Weighted clusters for the transverse-field Ising ferromagnet on the simplex-decorated hyperoctagon lattice, J = (−1, −1), h = 2

Spins 1/2 with Pauli matrices X, Y, Z sit on the infinite hyperoctagon lattice with every site replaced by a fully connected group of sites, one for each of its bonds. Its 3D cell has twelve sites (A1 to A12), and A11(0,0,1) is A11 shifted by (0,0,1) cells. Each cell's 18 bonds form two symmetry classes:
class 1, J₁ = −1: A1–A9, A1–A11, A2–A3, A2–A4, A3–A4, A5–A7, A5–A8, A6–A10, A6–A12, A7–A8, A9–A11, A10–A12 (making triangles)
class 2, J₂ = −1: A1–A2, A3–A5, A4–A6, A7–A11(0,0,1), A8–A10(−1,0,0), A9–A12(0,1,0) (making dimers)
H = Σ J ZᵢZⱼ − h Σ Xᵢ counts each bond once, with h = 2. Bound the ground-state energy per site, e.

Bounds are rounded outwards (lower ones down, upper ones up). Gaps and percentages come from the printed numbers.

Let z₁, z₂ be the means of ⟨ZZ⟩ over each class and x that of ⟨X⟩ over the sites. Then e = −z₁ − 0.5 z₂ − 2x. A site's X term anticommutes with its half of its bonds, of norm 1.5. Their squares add, so e ≥ −√(2² + 1.5²) ≥ −2.5000.

Any state bounds e from above. These repeat a unit along the given cell vectors, perhaps with commuting or disjoint gates on top, so that interval arithmetic can evaluate them on the infinite lattice.
optimized unit | repeated by | e ≤
twelve unentangled spins | (1,0,0) (0,1,0) (0,0,1) | −2.1666
twelve spins with 18 commuting gates exp(−iθSᶻSᶻ), one a bond, in local axes | (1,0,0) (0,1,0) (0,0,1) | −2.2107
one 15-site and one 9-site cluster | (1,1,0) (1,0,1) (0,1,1) | −2.2105
one 12-site cluster joined by three 4-site gates | (1,0,0) (0,1,0) (0,0,1) | −2.2273

For Anderson's cluster bound, spread one cell's total couplings, −12 for z₁, −6 for z₂ and −24 for x, over the matching terms in a cluster, to make an operator W. Averaged over its symmetry copies, ⟨W⟩ = 12e in the ground state, so e ≥ λ/12 for its lowest eigenvalue λ. The weights can be tuned, and other terms added with weights that cancel over equivalent places, since neither changes that average. These are six of 38 clusters tried with tuned weights, each the best trade-off of bound and simplicity in its size range, except V, picked as a weaker contrast:
I, A1 with two of its three neighbours and two further sites: A1, A9, A11, A7(0,0,−1), A12(0,1,0)
II, a class-1 triangle with its three neighbours: A1, A9, A11, A2, A7(0,0,−1), A12(0,1,0)
III, A1 with two of its three neighbours and six further sites: A1, A9, A11, A7(0,0,−1), A12(0,1,0), A8(0,0,−1), A10(0,1,0), A5(0,0,−1), A6(0,1,0)
IV, a class-2 bond with its four neighbours and four further sites: A1, A2, A3, A4, A9, A11, A5, A6, A7(0,0,−1), A12(0,1,0)
V, a class-1 bond with its three neighbours and six further sites: A1, A9, A11, A2, A12(0,1,0), A4, A6(0,1,0), A6, A4(0,1,0), A10, A3(0,1,0)
VI, a class-1 triangle with its three neighbours and six further sites: A1, A9, A11, A2, A7(0,0,−1), A12(0,1,0), A3, A4, A5(0,0,−1), A6(0,1,0), A8(0,0,−1), A10(0,1,0)

The table has certified lower bounds on e, with the number of free weights in brackets. The gap is from a row's best bound to the best trial state's energy, relative to that energy's magnitude, 2.2273.
cluster | sites | bonds by class | equal weights | tuned weights | added pair terms | added three-site terms | gap | seconds
I | 5 | 3+2 | −2.3722 | −2.2834 (3) | −2.2752 (8) | −2.2752 (19) | 2.2% | 0.2
II | 6 | 3+3 | −2.4176 | −2.2684 (1) | none free | none free | 1.8% | 0.2
III | 9 | 9+2 | −2.3136 | −2.2553 (8) | −2.2476 (31) | −2.2468 (133) | 0.88% | 29
IV | 10 | 6+5 | −2.3630 | −2.2502 (4) | −2.2462 (17) | −2.2461 (63) | 0.84% | 2
V | 11 | 7+4 | −2.3258 | −2.2684 (9) | −2.2476 (41) | not run | 0.91% | 8
VI | 12 | 12+3 | −2.3010 | −2.2455 (4) | −2.2443 (11) | not run | 0.76% | 4
On VI, tuned weights close 75% of the gap from −2.3010 and added pair terms 1.6%.

Number the sites of VI from 1 to 12. Each row's terms share its weight evenly.
for | terms | equal weight | mean in a ground state of that W | tuned weight
z₁ | 1–2, 1–3, 2–3 | −3 | 0.487 | −7.9
z₁ | 4–7, 4–8, 5–9, 5–11, 6–10, 6–12 | −6 | 0.394 | −4.3
z₁ | 7–8, 9–11, 10–12 | −3 | 0.361 | 0.2
z₂ | 1–4, 2–6, 3–5 | −6 | 0.554 | −6
x | 1, 2, 3 | −6 | 0.715 | −15.4
x | 4, 5, 6 | −6 | 0.747 | −7.2
x | 7, 8, 9, 10, 11, 12 | −12 | 0.883 | −1.4
Equal weights let x be 0.715 on site 1 but 0.883 on the equivalent site 7. Tuning gives these two terms the weights −5.1 and −0.23, and both means become 0.812 in a mixture of the tuned W's lowest states. With these rounded weights, interval Cholesky factorization proves W ≥ −26.9453, so e ≥ −2.2455.

That optimum still tells apart operators that the lattice makes equivalent. Added terms equalize the set below, the best of up to four tried, using two of the seven further free weights.
added terms | mean beforehand | weight
Y₁Y₂, Y₁Y₃, Y₂Y₃ | −0.191 | 0.2
Y₄Y₇, Y₄Y₈, Y₅Y₁₁, Y₅Y₉, Y₆Y₁₀, Y₆Y₁₂ | −0.193 | −0.7
Y₇Y₈, Y₉Y₁₁, Y₁₀Y₁₂ | −0.160 | 0.5
The seven earlier weights are now −7.6, −5.6, 1.2, −6, −15, −8, −1. With this rounding, W ≥ −26.9319, so e ≥ −2.2444, a gain of 0.0011. The table's −2.2443 comes from a separate certificate, with all eleven free weights tuned to seven decimals.

The best lower bound is the table's entry for VI with added pair terms, whose certificate isn't printed. So −2.2443 ≤ e ≤ −2.2273, which is 0.0607 to 0.0777 below the unentangled state's −2.1666. Quantum Monte Carlo on 768 sites at temperature 1/10 gives an uncertified −2.2324 ± 0.0003, 70% of the way from the lower bound to the upper.
uncertified mean | optimum of cluster VI | best trial state | difference × coefficient in e
z₁ | 0.4265 | 0.4127 | 0.0138
z₂ | 0.3842 | 0.3553 | 0.0145
x | 0.8128 | 0.8185 | −0.0114
The last column adds up to 0.0169, which differs from cluster VI's gap of 0.0170 owing to rounding.

Retuning cluster IV, without added terms, at other values of h gives these bounds, beside its uncertified means:
h | e ≥ | z₁ | z₂ | x
0.5 | −1.5419 | 0.97 | 0.97 | 0.17
1 | −1.6699 | 0.88 | 0.88 | 0.35
1.5 | −1.8979 | 0.69 | 0.68 | 0.58
2.5 | −2.6826 | 0.30 | 0.25 | 0.90
3 | −3.1452 | 0.23 | 0.19 | 0.94
4 | −4.1039 | 0.15 | 0.13 | 0.97
Used as a trial state at another h, the original ground state has energy e + (−x)(h − 2), which can't be below that row's bound. Since e ≤ −2.2273, h = 2.5 gives x ≤ (−2.6826 + 2.2273)/(−0.5) ≤ 0.911 and h = 1.5 gives x ≥ (−1.8979 + 2.2273)/0.5 ≥ 0.658.